An entropy bound for a polygonal well

(a) A particle in the plane has H = −∇² + N² (ħ²/2m = 1), where N = max[|y − 3x|, |−3x − y|, |−2x − 2y|]. Enclose its lowest energy E₀.
(b) As in (a), with N = max[|−4x − y|, |−2x − 2y|, |3x − y|].

Bounds are rounded outwards (lower ones down, upper ones up). Percentage gaps come from the rounded numbers as printed.

(a) Cut the polygon N ≤ 1 into triangles from the origin, which come in opposite pairs. Half of the polygon's sides are
  y − 3x = 1 from (−1/8, 5/8) to (−1/3, 0): area 5/48, |∇N|² = 10
  −3x − y = 1 from (−1/3, 0) to (−1/4, −1/4): area 1/24, |∇N|² = 10
  −2x − 2y = 1 from (−1/4, −1/4) to (1/8, −5/8): area 3/32, |∇N|² = 8
So its area is A = 2(5/48 + 1/24 + 3/32) = 23/48, and |∇N|² has the mean μ = 2(25/24 + 5/12 + 3/4)/(23/48) = 212/23.

The logarithmic Sobolev inequality and Gibbs's principle give βE₀ ≥ 2 + ln(πβ/Z) for every β > 0, where Z = ∫exp(−βN²) = A/β. The best β makes the right side 2. The logarithmic Sobolev bound is E₀ ≥ 2√(π/A) = 2√(48π/23) = 8√69·√π/23 > 5.12.

A maximum exceeds an average, so N² ≥ (1/2)(y − 3x)² + (1/2)(−2x − 2y)² = 13x²/2 + xy + 5y²/2. With that oscillator's matrix M, E₀ ≥ √(tr M + 2√det M) = √(9 + 2√16) = √17 > 4.12, which is worse.

The state exp(−aN²/2) has the energy μa + 1/a. The best width of the trial state gives E₀ ≤ 2√μ = 2√(212/23) = 4√1219/23 < 6.08.

So 5.12 ≤ E₀ ≤ 6.08, a gap of 16% of the upper bound. A grid gives about 5.36 (uncertified).

(b) Half of the polygon's sides are
  −4x − y = 1 from (−2/7, 1/7) to (−1/6, −1/3): area 5/84, |∇N|² = 17
  −2x − 2y = 1 from (−1/6, −1/3) to (1/8, −5/8): area 7/96, |∇N|² = 8
  3x − y = 1 from (1/8, −5/8) to (2/7, −1/7): area 9/112, |∇N|² = 10
So its area is A = 2(5/84 + 7/96 + 9/112) = 143/336, and |∇N|² has the mean μ = 2(85/84 + 7/12 + 45/56)/(143/336) = 124/11.

The logarithmic Sobolev bound is E₀ ≥ 2√(π/A) = 2√(336π/143) = 8√3003·√π/143 > 5.43.

A maximum exceeds an average, so N² ≥ (2/3)(−4x − y)² + (1/3)(3x − y)² = 41x²/3 + 10xy/3 + y². With that oscillator's matrix M, E₀ ≥ √(tr M + 2√det M) = √(44/3 + 2√(98/9)) = √(44/3 + 14√2/3) > 4.61, which is worse.

The best width of the trial state gives E₀ ≤ 2√μ = 2√(124/11) = 4√341/11 < 6.72.

So 5.43 ≤ E₀ ≤ 6.72, a gap of 19% of the upper bound. A grid gives about 5.89 (uncertified).